The bottom of a frustrated band on an infinite decorated chain of three sites per cell

The operator cᵢ† puts a particle on site i. H is the sum of h over all shifts of the site numbers by multiples of 3. Enclose the lowest one-particle energy E₀ for
  (a) h = (−2c₁†c₂ + 2c₁†c₃ − 2c₁†c₅ + 2c₂†c₃ + c₂†c₄ − 2c₂†c₅ + h.c.)
  (b) h = (2c₁†c₂ − c₁†c₃ − c₁†c₅ + 2c₂†c₃ + c₂†c₄ + 2c₂†c₅ + h.c.) + 2c₁†c₁
  (c) h = (c₁†c₂ + c₁†c₃ − 2c₁†c₅ − c₂†c₃ − c₂†c₄ − c₂†c₅ + h.c.) + 2c₂†c₂ − c₃†c₃
  (d) h = (−2c₁†c₂ + c₁†c₃ − 2c₁†c₅ + 2c₂†c₃ − 2c₂†c₄ + c₂†c₅ + h.c.) − c₃†c₃

Bounds are rounded outwards (lower ones down, upper ones up). Percentages come from the rounded numbers as printed.

(a) For amplitudes that gain a phase z = exp(ik) per cell, H becomes
  [0, −2 − 2z + z⁻¹, 2]
  [−2 − 2z⁻¹ + z, −2z − 2z⁻¹, 2]
  [2, 2, 0]
Making every hopping negative can only lower E₀, as replacing ψ by |ψ| shows. The least ratio Hψ/ψ of any positive ψ is then a lower bound (Barta). With all hoppings negative and z = 1, (5, 7, 3) goes to (−41, −59, −24), so E₀ ≥ −59/7 ≥ −8.43.

With the true signs, and x = cos k in [−1, 1], the leading minors of H + 6.8 are
  6.8
  8x² − 31.2x + 33.24 ≥ 10.04, least at x = 1
  54.4x² − 204.16x + 155.632 ≥ 5.872, least at x = 1
The last is never negative and the others are positive, so by Sylvester's criterion E₀ ≥ −6.8. But det(H + 6.7) = 53.6x² − 198.36x + 144.063 is −0.697 at x = 1, so a level lies below −6.7.

Hence −6.8 ≤ E₀ ≤ −6.7, a gap of 1.5% of the upper bound's depth below the spectrum's mean (at 0). Numerically (uncertified) E₀ ≈ −6.7108, so the lower bound has 89% of the slack.

(b) Now H(z) is
  [2, 2 − z + z⁻¹, −1]
  [2 − z⁻¹ + z, 2z + 2z⁻¹, 2]
  [−1, 2, 0]
With all hoppings negative and z = 1, (4, 8, 3) goes to (−27, −54, −20), so E₀ ≥ −27/4 = −6.75.

With the true signs, the leading minors of H + 5.5 are
  7.5
  4x² + 30x + 33.25 ≥ 7.25, least at x = −1
  22x² + 161x + 139.375 ≥ 0.375, least at x = −1
So E₀ ≥ −5.5. But det(H + 5.4) = 21.6x² + 155.84x + 129.584 is −4.656 at x = −1, so a level lies below −5.4.

Hence −5.5 ≤ E₀ ≤ −5.4, a gap of 1.6% of the upper bound's depth below the spectrum's mean (at 2/3). Numerically E₀ ≈ −5.4927, so the upper bound has 93% of the slack.

(c) Now H(z) is
  [0, 1 − 2z − z⁻¹, 1]
  [1 − 2z⁻¹ − z, 2 − z − z⁻¹, −1]
  [1, −1, −1]
With all hoppings negative and z = 1, (7, 7, 4) goes to (−32, −32, −18), so E₀ ≥ −32/7 ≥ −4.58.

With the true signs, the leading minors of H + 3.3 are
  3.3
  −8x² − 0.6x + 15.49 ≥ 6.89, least at x = 1
  −18.4x² + 6.62x + 25.027 ≥ 0.007, least at x = −1
So E₀ ≥ −3.3. But det(H + 3.2) = −17.6x² + 7.12x + 21.808 is −2.912 at x = −1, so a level lies below −3.2.

Hence −3.3 ≤ E₀ ≤ −3.2, a gap of 2.8% of the upper bound's depth below the spectrum's mean (at 1/3). Numerically E₀ ≈ −3.2998, so the upper bound has over 99% of the slack.

(d) Now H(z) is
  [0, −2 − 2z − 2z⁻¹, 1]
  [−2 − 2z⁻¹ − 2z, z + z⁻¹, 2]
  [1, 2, −1]
With all hoppings negative and z = 1, (4, 5, 2) goes to (−32, −38, −16), so E₀ ≥ −8.

With the true signs, the leading minors of H + 6 are
  6
  −16x² − 4x + 32 ≥ 12, least at x = 1
  −80x² − 38x + 122 ≥ 4, least at x = 1
So E₀ ≥ −6. But det(H + 5.9) = −78.4x² − 38.58x + 113.469 is −3.511 at x = 1, so a level lies below −5.9.

Hence −6 ≤ E₀ ≤ −5.9, a gap of 1.8% of the upper bound's depth below the spectrum's mean (at −1/3). Numerically E₀ ≈ −5.9474, so the lower bound has 53% of the slack.